A moment hierarchy for spins 1/2 on a snub dodecahedron

All 60 sites have spin s = 1/2. H = Σ J Sᵢ·Sⱼ over 150 bonds:
J = 1 on the path 1–2–…–60, 1–3, 1–12, 1–13, 1–60, 2–4, 2–59, 2–60, 3–5, 3–6, 4–38, 4–39, 5–7, 5–38, 6–8, 6–9, 7–33, 7–35, 8–10, 8–33, 9–11, 9–12, 10–20, 10–31, 11–14, 11–20, 12–14, 13–15, 13–60, 14–16, 15–17, 15–49, 16–18, 16–19, 17–48, 17–49, 18–22, 18–23, 19–21, 19–22, 20–31, 21–30, 21–31, 22–24, 23–25, 23–47, 24–26, 24–27, 25–46, 25–47, 26–28, 26–43, 27–29, 27–30, 28–42, 28–43, 29–32, 29–34, 30–32, 32–34, 33–35, 34–36, 35–37, 36–41, 36–42, 37–40, 37–41, 38–40, 39–54, 39–56, 40–54, 41–44, 42–44, 43–45, 44–53, 45–52, 45–53, 46–51, 46–52, 47–51, 48–50, 48–51, 49–58, 50–57, 50–58, 52–55, 53–55, 54–56, 55–57, 56–59, 57–59, 58–60
It has 1.2×10¹⁸ states and 60 site symmetries. Enclose its ground-state energy E₀.

Bounds are rounded outwards (lower ones down, upper ones up), and μ is rounded up. Gaps and percentages come from the printed bounds.

Luttinger–Tisza. The matrix J has det(x − J) = (x + 1)⁶(x − 5)(x⁴ − 8x² − 2x + 10)⁴(x⁴ − 2x³ − 13x² + 4x + 19)³(x⁵ + x⁴ − 11x³ − 19x² − x + 1)⁵. Its lowest eigenvalue is about −2.5581 (3-fold), so J + μ ⪰ 0 for μ = 2.559. Then H + ½Σ μSᵢ² is a sum of squares, and E₀ ≥ −½Σ μ s(s+1) = −½(60×2.559×0.75) ≥ −57.578. With s² instead, unentangled states have ⟨H⟩ ≥ −19.193.

Or split H into solvable pieces and their symmetry images, and add up the minima. S(A) sums the spins on the sites A:
  0.25 S₁·S(2,3,12,60) ≥ −0.25×(1/2)×(2 + 1) = −0.375 [60 images]
  0.25 S(1,2,3)² ≥ 0.25×(1/2)×(3/2) = 0.1875 [60 images]
Pairs in several pieces get their full J: 0.5 + 2×0.25 = 1 on 1–2, 1–3; 2×0.5 = 1 on 1–13 (and pairs equivalent by symmetry). Subtract the squares' s(s+1) terms, 45×0.75 = 33.75. So E₀ ≥ −60×0.375 + 60×0.1875 − 33.75 = −45. Luttinger–Tisza's optimum would make 0.25 S(1,2,3)² ≈ 0.05, below its minimum.

Singlets on 1–3, 2–59, 4–38, 5–7, 6–9, 8–33, 10–31, 11–20, 12–14, 13–15, 16–19, 17–49, 18–23, 21–22, 24–27, 25–26, 28–42, 29–34, 30–32, 35–37, 36–41, 39–56, 40–54, 43–45, 44–53, 46–51, 47–48, 50–57, 52–55, 58–60 give E₀ ≤ −30×0.75 = −22.5.

Matrix-product states of spin 0 keeping 10, 30, 100 and 300 multiplets (250 s) certify E₀ ≤ −28.727, −29.496, −30.121 and −30.478. From below, minimize ⟨H⟩ over moments that obey ⟨O†O⟩ ≥ 0 for O in a growing span of operators, and two commutator conditions that any ground state meets. Quadratics are Sᵢ·Sⱼ, Sᵢ×Sⱼ and the symmetric traceless tensors SᵢᵃSⱼᵇ. Gaps are relative to the best trial energy, −30.478:
  the identity and the 60 spins, which is Luttinger–Tisza with the best μ (37 moments, <0.1 s): E₀ ≥ −57.558, gap 89%
  + quadratics on the 150 bonds (616 moments, 2 s): E₀ ≥ −34.867, gap 14%
  + ⟨[H, Sᵢ·Sⱼ×Sₖ]⟩ = 0 on connected sites, where it needs no new moments (616 moments, 2 s): no gain at this precision
  + ⟨[O†, [H, O]]⟩ ≥ 0 on bonds (619 moments, 2 s): E₀ ≥ −34.795, gap 14%
So −0.5800 ≤ E₀/60 ≤ −0.5079. Entanglement gains at least −19.193 + 30.478 = 11.285, and the enclosure's width, 4.317, is 38% of that.

The quadratics gain 22.691 in reaching −34.867. That bound barely changes without Sᵢ·Sⱼ, falls to −40.106 (23% of the gain lost) without Sᵢ×Sⱼ and barely changes without the tensors.

Uncertified mean ⟨Sᵢ·Sⱼ⟩ in the last relaxation (trial state in brackets), for 510 of the 1770 pairs:
  distance 1: −0.196 (−0.193) on 60 pairs like 1–2, −0.335 (−0.274) on 60 pairs like 1–3, −0.098 (−0.083) on 30 pairs like 1–13
  distance 2: 0.181 (0.105) on 30 pairs like 1–4, 0.048 (0.041) on 60 pairs like 1–5, 0.076 (0.045) on 60 pairs like 1–6, 0.022 (0.017) on 60 pairs like 1–11
  distance 3: −0.042 (−0.017) on 60 pairs like 1–7
  distance 4: −0.013 (−0.010) on 30 pairs like 1–18
  distance 5: −0.038 (−0.012) on 60 pairs like 1–22
The pieces' gap of 48% arises as the trial state's unrounded correlations give 0.25 S₁·S(2,3,12,60) ≈ −0.23 against −0.375 and 0.25 S(1,2,3)² ≈ 0.29 against 0.1875.

With ⟨H⟩ at most the trial energy, quadratics and commutators certify that in any ground state ⟨Sᵢ·Sⱼ⟩, averaged over the 30 pairs like 1–13, is in [−0.453, 0.171], which leaves its sign open. Likewise S(S+1) ≤ 178.3, so the total spin is at most 12.